Seven quantum particles joined as a network of 9 bonds: bounds from springs

Seven distinguishable particles of mass 1, except that number 6 has mass 10, move in the two-dimensional continuum at zero total momentum. They are bonded along 12, 13, 14, 17, 24, 26, 34, 36, 57, and H = Σpᵢ²/2mᵢ + Σ_bonds v(r), with ħ = 1. Bound the ground-state energy E for v = ln r and v = r^(3/2).

Bounds are rounded outwards (lower ones down, upper ones up), and the constants in their formulas in the safe direction. Percentages come from the printed numbers.

If the kinetic energy is at least Σap², with each p conjugate to its bond, then E is at least the sum of the lowest levels e(a) of ap² + v. The naive split divides each particle's 1/2m equally among its bonds. Any springs kr²/2 on the bonds give a split that wastes nothing: if their ground state has ⟨r²⟩ = D on a bond, then a = kD²/2 and p = Σₗ⟨rₗ·r⟩pₗ/⟨r²⟩ (optimized Hall–Post). In the tables D, a and e are rounded down in turn, and sums count each bond of a row. For k = 1 the normal modes' z = ω² solve (z − 3)(5z⁵ − 66z⁴ + 302z³ − 558z² + 370z − 64) = 0, and are 0.264, 0.858, 2.47, 3, 4.36, 5.25, so Σω = ΣD ≈ 9.123.
bonds | naive a | D | a
12, 13 | 1/8 + 1/6 = 7/24 | 0.991554 | 0.491589
14 | 1/8 + 1/6 = 7/24 | 0.972517 | 0.472894
17 | 1/8 + 1/4 = 3/8 | 1.222922 | 0.747769
24, 34 | 1/6 + 1/6 = 1/3 | 1.023461 | 0.523736
26, 36 | 1/6 + 1/40 = 23/120 | 0.772517 | 0.298391
57 | 1/2 + 1/4 = 3/4 | 1.352346 | 0.914419

For v = ln r, scaling gives e(a) ≥ 0.526508 + (ln a)/2. The best springs obey k ∝ 1/D, solved by iteration (0.06 s) and rounded.
bond | naive e | e at k = 1 | tuned k | D | a | e
12 (×2) | −0.0896 | 0.1714 | 0.7 | 1.1689 | 0.4782 | 0.1576
14 | −0.0896 | 0.1520 | 0.7 | 1.1749 | 0.4831 | 0.1627
17 | 0.0360 | 0.3811 | 0.46 | 1.7730 | 0.7230 | 0.3643
24 (×2) | −0.0228 | 0.2031 | 0.68 | 1.2068 | 0.4951 | 0.1750
26 (×2) | −0.2995 | −0.0782 | 1 | 0.8182 | 0.3347 | −0.0208
57 | 0.3826 | 0.4817 | 0.37 | 2.2059 | 0.9002 | 0.4739
Summing over bonds gives E ≥ −0.4948 (naive), 1.6074 (k = 1) and 1.6245 (tuned k). Parabolas α + 1.49 kr²/2 that touch v lie above it, so envelope theory gives Σα + Σω ≤ −4.4884 + 7.3686 × √1.49, and E ≤ 4.5062. A Gaussian with variances sD has ⟨H⟩ ≤ 1.8422/s + 4.5 ln s + 1.4278, so E ≤ 1.9088 at s = 0.409. Write it as exp(−ρ²/4s). Any function of this hyperradius ρ sees at most −0.61407∇² + 9 ln ρ − 9.3688 in 12 dimensions, the operator that reproduces those terms, so E ≤ 1.8478.
Thus 1.6245 ≤ E ≤ 1.8478. Relative to ⟨T⟩ = 4.5, the three splits fall short by 52%, 5.3% and 5.0%, and the envelope misses by 59%. Tuning the springs closes 7% of the gap left at k = 1.

For v = r^(3/2), scaling gives e(a) ≥ 1.88446 a^(3/7). The best springs obey k ∝ 1/D^(1/4), solved by iteration (0.06 s) and rounded.
bond | naive e | e at k = 1 | tuned k | D | a | e
12 (×2) | 1.111 | 1.39000 | 0.93 | 1.024116 | 0.487698 | 1.38527
14 | 1.111 | 1.36709 | 0.94 | 1.006865 | 0.476475 | 1.37152
17 | 1.237 | 1.66374 | 0.88 | 1.300312 | 0.743956 | 1.66010
24 (×2) | 1.176 | 1.42825 | 0.93 | 1.056112 | 0.518648 | 1.42229
26 (×2) | 0.928 | 1.12226 | 1 | 0.781518 | 0.305385 | 1.13346
57 | 1.665 | 1.81357 | 0.86 | 1.457053 | 0.912891 | 1.81227
Summing over bonds gives E ≥ 10.443 (naive), 12.72542 (k = 1) and 12.72593 (tuned k). Parabolas α + 1.7 kr²/2 that touch v lie above it, so envelope theory gives Σα + Σω ≤ 1.927 + 8.777 × √1.7, and E ≤ 13.371. A Gaussian with variances sD has ⟨H⟩ ≤ 2.19402/s + 14.4228 s^(3/4), so E ≤ 12.7393 at s = 0.402. Functions of its hyperradius see at most −0.731340∇² + 2.27170 ρ^(3/2) in 12 dimensions, so E ≤ 12.7359.
Thus 12.72593 ≤ E ≤ 12.7359. Relative to the best upper bound, the three splits fall short by 18%, 0.082% and 0.078%, and the envelope misses by 5.0%. Tuning the springs closes 5% of the gap left at k = 1.